Choosing moments to bound the energy of a C₈H₈ hydrocarbon with one square in the extended Hubbard model

The molecule is C₈H₈, with the SMILES C=CC1=CC(C=C)=C1. Its eight carbons, numbered in that order, have one π orbital each, and the eight bonds are 1–2–…–7, 3–8 and 5–8. The Hamiltonian is H = −t Σ hᵢⱼ + U Σ nᵢ↑nᵢ↓ + V Σ (nᵢ − 1)(nⱼ − 1), where hᵢⱼ = Σσ (c†ᵢσ cⱼσ + h.c.) hops along a bond. Here t = 1, U = 4 and V = 1 on the bonds, so energies are in units of t.

E₀ is the lowest energy of this finite lattice model with eight π electrons. Which of 10 families of constraints raise a lower bound on it most cheaply?

Bounds are rounded outwards (lower ones down, upper ones up). Unless stated otherwise, gaps and percentages come from the printed numbers.

The Hückel levels are ±2.288, ±1.414, ±0.874 and 0 (twice), so eight free electrons leave an open shell, with two in the two orbitals at 0, at a total of −9.15. With the interaction, the best determinant found, which breaks spin symmetry with |n↑ − n↓| up to 0.79, gives E₀ ≤ −4.3786, and a Lanczos vector of spin 0 over 4900 determinants gives E₀ ≤ −5.0891. Their difference, 0.7105, serves as the correlation energy.

A ground state makes the matrix ⟨A†B⟩ positive semidefinite for A, B in any list of operators, and has ⟨A†(Σnᵢ − 8)⟩ = 0, so the least ⟨H⟩ under these conditions is a lower bound. The first list has 1, cᵢσ, nᵢ, nᵢ↑nᵢ↓, cᵢ↑cᵢ↓, the spins Sᵢ and their adjoints. Averaging over spin rotations, particle–hole conjugation and the four permutations of the atoms that preserve H leaves 62 unknown moments, and the bound is −9.1530, which up to rounding is no better than dropping the interaction. No state has the optimal moments found. They make atom 2 empty, single and double with probabilities p₀ = 0.000, p₁ = 1.000 and p₂ = 0.000, for which Cauchy–Schwarz limits √(⟨h₁₂⟩² + ⟨h₂₃⟩²) to √(8p₁)(√p₀ + √p₂) = 0.00, yet they have √(1.656² + 1.023²) = 1.95.

At atom 3 the equations of motion are
  [c₃↑, H] = −c₂↑ − c₄↑ − c₈↑ + 4n₃↓c₃↑ + φc₃↑,
  [n₃↓c₃↑, H] = 4n₃↓c₃↑ + φn₃↓c₃↑ − (n₃↓c₂↑ − S⁻₃c₂↓ + c†₂↓c₃↑c₃↓) − (n₃↓c₄↑ − S⁻₃c₄↓ + c†₄↓c₃↑c₃↓) − (n₃↓c₈↑ − S⁻₃c₈↓ + c†₈↓c₃↑c₃↓),
where φ = (n₂ − 1) + (n₄ − 1) + (n₈ − 1) is the potential of the other atoms.
They suggest some of these 10 candidates, each taken together with adjoints, spin-rotated images and i ↔ j:
- Hubbard operators: nᵢ↓cᵢ↑ on the 8 atoms
- bond hops: c†ᵢσ cⱼσ′ on the 8 bonds
- spin-dressed electrons: Sᶻᵢcⱼ↑ + S⁻ᵢcⱼ↓ on the 8 bonds
- charge-dressed electrons: nᵢcⱼ↑ on the 8 bonds
- spin twists: Sᵢ×Sⱼ on the 8 bonds
- spin-dressed Hubbard operators: Sᶻᵢ(nⱼ↓ − ½)cⱼ↑ + S⁻ᵢ(nⱼ↑ − ½)cⱼ↓ on the 8 bonds
- distant spin dressings: Sᶻᵢcₖ↑ + S⁻ᵢcₖ↓ on the 8 pairs i, k two bonds apart
- distant pair dressings: c†ₖ↓cᵢ↑cᵢ↓ on the 8 pairs i, k two bonds apart
- two-site density matrices: ρ ⪰ 0 on the 8 bonds
- four-site density matrices: ρ ⪰ 0 on the 11 connected sets of four

Each round tries every candidate left. The table gives the share of the remaining gap that it closes, and in brackets the moments that it adds. Of those that close at least 2% and a third of the round's largest share, the best per added moment is kept. A row ends when its family is kept. We stop after six rounds. Figures for sets whose bounds aren't printed use unrounded values.

candidate | round 1 | round 2 | round 3 | round 4 | round 5 | round 6
Hubbard operators | 59% (16)
bond hops | 74% (55) | 52% (55) | 3% (51) | 18% (47) | 16% (41) | 12% (41)
spin-dressed electrons | 0% (34) | 19% (47) | 44% (69)
charge-dressed electrons | 54% (34) | 62% (47)
spin twists | 0% (11) | 0% (11) | 0% (11) | 6% (11) | <0.1% (11) | <0.1% (7)
spin-dressed Hubbard operators | 0% (40) | 4% (47) | 23% (69) | 23% (89) | 28% (113)
distant spin dressings | 0% (30) | 18% (43) | 41% (71) | 39% (87)
distant pair dressings | 0% (34) | 29% (47) | 12% (75) | 10% (93) | 6% (123) | 6% (141)
two-site density matrices | 29% (3) | 15% (0) | 0.1% (0) | 0% (0) | 0.3% (0) | 5% (0)
four-site density matrices | 95% (1171) | 91% (1160) | 81% (1131) | 84% (1092) | 79% (1053) | 81% (997)

round | added | moments | largest block | seconds for the kept set | E₀ ≥ | gap/correlation energy
1 | Hubbard operators | 78 | 8 | 0.1 | −6.7640 | 236%
2 | charge-dressed electrons | 125 | 14 | 0.1 | −5.7197 | 89%
3 | spin-dressed electrons | 194 | 20 | 0.2 | −5.4452 | 50%
4 | distant spin dressings | 281 | 26 | 0.2 | −5.3077 | 31%
5 | spin-dressed Hubbard operators | 394 | 32 | 0.3 | −5.2458 | 22%
6 | four-site density matrices | 1391 | 32 | 9.1 | −5.1189 | 4.2%

The distant pair dressings work together with the Hubbard operators: they raise the bound by under 0.001 in round 1, but by 0.483 in round 2. Once the charge-dressed electrons are in, the gain from bond hops falls from 0.878 to 0.020. Leaving one family out of the final set multiplies its gap by 1.79 (Hubbard operators), 1.66 (charge-dressed electrons), 2.1 (spin-dressed electrons), 1.66 (distant spin dressings), 1.54 (spin-dressed Hubbard operators) and 5.3 (four-site density matrices).

Here are some uncertified moments of the optima found, beside the symmetry-averaged trial state's. Spin correlations are left out where the energy needn't fix them yet.

moment | round 1 | round 2 | round 6 | trial state
⟨n₁↑n₁↓⟩ | 0.088 | 0.080 | 0.093 | 0.093
⟨n₂↑n₂↓⟩ | 0.148 | 0.127 | 0.128 | 0.127
⟨n₃↑n₃↓⟩ | 0.157 | 0.124 | 0.126 | 0.123
⟨n₄↑n₄↓⟩ | 0.095 | 0.079 | 0.089 | 0.088
⟨h₁₂⟩ | 1.425 | 1.356 | 1.398 | 1.417
⟨h₂₃⟩ | 1.036 | 0.924 | 0.821 | 0.792
⟨h₃₄⟩ | 0.926 | 0.880 | 0.834 | 0.827
⟨S₁·S₂⟩ | – | – | −0.475 | −0.487
⟨S₂·S₃⟩ | – | – | −0.186 | −0.173
⟨S₃·S₄⟩ | – | – | −0.308 | −0.316

The mean occupations per one-electron orbital, each rounded on its own, are:

level | round 1 | round 2 | round 6 | trial state
−2.288 | 1.984 | 1.953 | 1.894 | 1.893
−1.414 | 1.939 | 1.862 | 1.835 | 1.823
−0.874 | 1.838 | 1.732 | 1.756 | 1.752
0.000 | 1.000 | 1.000 | 1.000 | 1.000
0.874 | 0.162 | 0.268 | 0.244 | 0.248
1.414 | 0.061 | 0.138 | 0.165 | 0.177
2.288 | 0.016 | 0.047 | 0.106 | 0.107

With the multipliers checked in interval arithmetic, the families kept give −5.1189 ≤ E₀ ≤ −5.0891. For other values of V, here is the bracket with the first list and Hubbard operators, and the share of it that one more family closes.

V | 0 | 0.5 | 2 | 4
E₀ ≤ | −4.385 | −4.713 | −6.150 | −17.939
E₀ ≥ | −5.115 | −5.850 | −9.684 | −21.169
bond hops | 2% | 35% | 62% | 78%
spin-dressed electrons | 63% | 36% | 1% | 2%
charge-dressed electrons | 15% | 47% | 71% | 86%
spin twists | 0% | 0% | 0% | 0%
spin-dressed Hubbard operators | 26% | 11% | 0.3% | 2%
distant spin dressings | 46% | 30% | 5% | 3%
distant pair dressings | 5% | 27% | 14% | 31%
two-site density matrices | 0% | 10% | 15% | 13%
four-site density matrices | 86% | 89% | 91% | 99.6%